Free energy of a spin-2 Heisenberg cluster on an open chain of 4

Quantum spins a, b, c, d of size 2 have H = ΣJ S·S′ = a·b + c·d + 2 b·c. With ħ and Boltzmann's constant 1, bound F = −T ln Z at T = 3.

Bounds are rounded outwards (lower ones down, upper ones up), and the gaps between them come from the printed numbers.

There are 5⁴ = 625 states. With X = S(S + 1) = 6, the means mₙ of Hⁿ over them are m₁ = 0, m₂ = ΣJ²XX′/3 = (2×6² + 4×6²)/3 = 72 and, with no triangles, m₃ = −ΣJ³XX′/6 = −(2×6² + 8×6²)/6 = −60. Exact integer traces give the next ones as 58128/5, −29724, 12615648/5, −61559484/5.

Adding angular momenta, a·b ≥ −6, 2 b·c ≥ −12 and c·d ≥ −6, so H ≥ −24. Parallel spins give the ceiling 16.

Z/625 is the mean over the spectrum of φ(x) = exp(−(1/3)x), whose derivatives alternate in sign. A Gauss, Radau or Lobatto rule replaces the spectrum by a few weighted nodes with the same first K moments. It fixes none, one or both of those two ends as nodes, and the others are the roots of an orthogonal polynomial. By Hermite's remainder it overestimates Z if it has a node at −24, and otherwise underestimates it.
K = 2: Radau gives (1/9) φ(−24) + (8/9) φ(3) ≈ 331.2 + 0.3, so F ≥ −36.725.
   Radau gives (32/41) φ(−9/2) + (9/41) φ(16) ≈ 3.498 + 0.001, so F ≤ −23.070.
K = 3: Lobatto gives (148/2905) φ(−24) + 0.7909 φ(−43/26) + (121/765) φ(16) ≈ 151.87 + 1.37 + 0.0008, so F ≥ −34.410.
   Gauss, from the roots of 6x² + 5x − 432, gives 0.4755 φ(−8.912) + 0.52452 φ(8.0788) ≈ 9.275 + 0.036, so F ≤ −26.006.
K = 4: Radau, from the roots of 1210x² − 4318x − 71141, gives 0.021906 φ(−24) + 0.5665 φ(−6.088) + 0.4116 φ(9.657) ≈ 65.30 + 4.31 + 0.02, so F ≥ −32.043.
   Radau, from the roots of 1480x² + 11886x − 58623, gives 0.31000 φ(−11.481) + 0.5961 φ(3.450) + 0.09391 φ(16) ≈ 14.237 + 0.189 + 0.0005, so F ≤ −27.320.
K = 5: Lobatto, from the roots of 847655x² + 3197370x − 39546471, gives 0.011050 φ(−24) + 0.40207 φ(−8.972) + 0.51088 φ(5.200) + 0.076001 φ(16) ≈ 32.94 + 8.00 + 0.09 + 0.0004, so F ≥ −30.457.
   Gauss, from the roots of x³ + 2.4589x² − 159.42x − 117.04, gives 0.19421 φ(−13.571) + 0.5494 φ(−0.7284) + 0.2564 φ(11.84) ≈ 17.90 + 0.70 + 0.005, so F ≤ −28.083.
K = 6: Radau, from the roots of x³ − 2.79684x² − 140.662x + 191.967, gives 0.00584856 φ(−24) + 0.277757 φ(−11.239) + 0.513837 φ(1.3461) + 0.202557 φ(12.690) ≈ 17.43 + 11.77 + 0.33 + 0.003, so F ≥ −29.470.
   Radau, from the roots of x³ + 11.5172x² − 86.6694x − 475.839, gives 0.122931 φ(−15.1634) + 0.45586 φ(−4.068) + 0.36459 φ(7.714) + 0.056620 φ(16) ≈ 19.266 + 1.769 + 0.028 + 0.0003, so F ≤ −28.455.

Twenty traces took 0.1 s. Gaps are relative to −T ln 625 − F, which is 9.39 at the last row's midpoint, and some odd K are skipped.
K | F ≥ | F ≤ | gap
6 | −29.470 | −28.455 | 11%
7 | −28.977 | −28.611 | 3.9%
8 | −28.799 | −28.677 | 1.3%
9 | −28.731 | −28.696 | 0.37%
10 | −28.7131 | −28.7039 | 0.098%
12 | −28.70638 | −28.70591 | 0.0050%
14 | −28.706029 | −28.706011 | 0.00019%
15 | −28.7060173 | −28.7060144 | 3.1×10⁻⁵%
For the lower bound at K = 6, the floor −20.01 from a certified diagonalization gives −28.999.

Lieb's coherent-state bounds put Z/625 between those of classical spins of lengths S and S + 1. On this tree they are products of sinh(u)/u over bonds, where u is |J|/T times the two lengths. The shorter spins have u = 4/3 (×2), 8/3 and the longer ones 3 (×2), 6, so −37.10 ≤ F ≤ −23.95.

The susceptibility has χT = tr M²e^(−H/T)/Z, with M = ΣSᶻ. The same rules bound that trace, on the spectrum weighted by M², and it is divided by the opposite bound on Z. The mean of M² over all states is ΣX/3 = 8, that of M²H is (2/9)ΣJXX′ = 32, and higher powers of H give 680, 5216, 564344/5, 5144928/5. With K = 12:
T | F ≥ | F ≤ | χT ≥ | χT ≤
12 | −80.229 | −80.228 | 5.769 | 5.770
6 | −44.238 | −44.237 | 4.400 | 4.401
3 | −28.707 | −28.705 | 2.967 | 2.969
3/2 | −23.01 | −22.92 | 1.61 | 1.87
3/4 | −22.31 | −20.83 | 0.10 | 14.12